Intermediate Hamiltonians for a sum of two powers

In the continuum in three dimensions, H = −∇² + V(r) (ħ = 1, mass ½), with V(r) = r² + 15r^(3/2). Bound the lowest level E with ℓ = 0 and with ℓ = 1, by splitting off a solvable harmonic Hamiltonian H₀ and projecting the rest on N functions. Errors, in brackets, are relative to the kinetic energy.

Bounds are rounded outwards (lower ones down, upper ones up). Errors come from the printed numbers.

Write H = H₀ + W with W > 0. By Cauchy–Schwarz, W ≥ Σ|i⟩(B⁻¹)ᵢⱼ⟨j| for any N functions, where Bᵢⱼ = ⟨i|1/W|j⟩. Bazley takes H₀'s lowest eigenstates, so the levels are bounded below by those of an N×N matrix, but capped at the first level of H₀ that is left out. Ritz's upper bound uses ⟨i|W|j⟩ in place of B⁻¹. Integrals and eigenvalues are enclosed in interval arithmetic, and errors are measured from the middle of a validated node count's interval. The tables give that matrix's lowest eigenvalue, the cap, and the resulting bounds.

For ℓ = 0, 13.131 < E < 13.132, with a kinetic energy near 5.68, and the next level is between 27.30 and 27.31, with a kinetic energy near 11.9. The base potential r² leaves W = 15r^(3/2). H₀'s levels begin 3, 7 and 11, and its first two reduced radial functions are r e^(−r²/2) and (1 − 2r²/3)r e^(−r²/2). In the first, ⟨1/W⟩ ≈ 0.0921823, whose inverse 10.8481 replaces ⟨W⟩ ≈ 19.1769. For N = 2, with normalized functions, B ≈ [[0.0921823, 0.0564499], [0.0564499, 0.0806595]] and B⁻¹ ≈ [[18.9841, −13.2861], [−13.2861, 21.6961]].
N | matrix's lowest | cap | lower | Ritz | lower, next level
1 | 13.848 | 7 | 7.00 (108%) | 22.18 (159%) | 7.0 (171%)
2 | 11.637 | 11 | 11.00 (38%) | 16.89 (66%) | 11.0 (137%)
3 | 11.521 | 15 | 11.52 (28%) | 14.89 (31%) | 15.0 (103%)
4 | 11.883 | 19 | 11.88 (22%) | 13.98 (15%) | 19.0 (70%)
6 | 12.601 | 27 | 12.60 (9.4%) | 13.34 (3.7%) | 25.8 (13%)
The cap sets the lower bound on E at N = 1 and 2.

Lowering the base to r² − 6 makes W more nearly constant, but lowers the caps. In its lowest state, ⟨1/W⟩ ≈ 0.0494465, whose inverse 20.2239 replaces ⟨W⟩ ≈ 25.1769. For N = 2, with normalized functions, B ≈ [[0.0494465, 0.0190901], [0.0190901, 0.0380132]] and B⁻¹ ≈ [[25.0881, −12.5992], [−12.5992, 32.6339]].
N | matrix's lowest | cap | lower | Ritz | lower, next level
1 | 17.224 | 1 | 1.0 (214%) | 22.18 (159%) | 1.0 (221%)
2 | 14.002 | 5 | 5.00 (143%) | 16.89 (66%) | 5.0 (187%)
3 | 13.1542 | 9 | 9.00 (73%) | 14.89 (31%) | 9.0 (154%)
4 | 12.958 | 13 | 12.95 (3.2%) | 13.98 (15%) | 13.0 (120%)
6 | 13.005 | 21 | 13.00 (2.3%) | 13.34 (3.7%) | 21.0 (53%)
The cap sets the lower bound on E at N = 1, 2 and 3.
The lowered base gives the better lower bound on E at N = 4 and 6.

For ℓ = 1, 20.690 < E < 20.691, with a kinetic energy near 8.97, and the next level is between 34.13 and 34.14, with a kinetic energy near 14.8. With the base r², H₀'s levels begin 5, 9 and 13, and its first two reduced radial functions are r²e^(−r²/2) and (1 − 2r²/5)r²e^(−r²/2). In the first, ⟨1/W⟩ ≈ 0.0460912, whose inverse 21.6961 replaces ⟨W⟩ ≈ 28.7653. For N = 2, with normalized functions, B ≈ [[0.0460912, 0.0218630], [0.0218630, 0.0426343]] and B⁻¹ ≈ [[28.6699, −14.7020], [−14.7020, 30.9945]].
N | matrix's lowest | cap | lower | Ritz | lower, next level
1 | 26.696 | 9 | 9.0 (130%) | 33.8 (146%) | 9.0 (170%)
2 | 21.794 | 13 | 13.00 (86%) | 26.67 (67%) | 13.0 (143%)
3 | 20.343 | 17 | 17.00 (41%) | 23.70 (34%) | 17.0 (116%)
4 | 20.004 | 21 | 20.00 (7.7%) | 22.24 (17%) | 21.0 (89%)
6 | 20.232 | 29 | 20.23 (5.1%) | 21.11 (4.7%) | 29.0 (35%)
The cap sets the lower bound on E at N = 1, 2 and 3.

Lowering the base to r² − 6 makes W more nearly constant, but lowers the caps. In its lowest state, ⟨1/W⟩ ≈ 0.0338595, whose inverse 29.5338 replaces ⟨W⟩ ≈ 34.7653. For N = 2, with normalized functions, B ≈ [[0.0338595, 0.0121601], [0.0121601, 0.0293184]] and B⁻¹ ≈ [[34.7030, −14.3934], [−14.3934, 40.0781]].
N | matrix's lowest | cap | lower | Ritz | lower, next level
1 | 28.534 | 3 | 3.0 (197%) | 33.8 (146%) | 3.0 (210%)
2 | 23.253 | 7 | 7.0 (153%) | 26.67 (67%) | 7.0 (183%)
3 | 21.452 | 11 | 11.00 (108%) | 23.70 (34%) | 11.0 (156%)
4 | 20.801 | 15 | 15.00 (63%) | 22.24 (17%) | 15.0 (129%)
6 | 20.572 | 23 | 20.57 (1.3%) | 21.11 (4.7%) | 23.0 (75%)
The cap sets the lower bound on E at N = 1, 2, 3 and 4.
The lowered base gives the better lower bound on E at N = 6.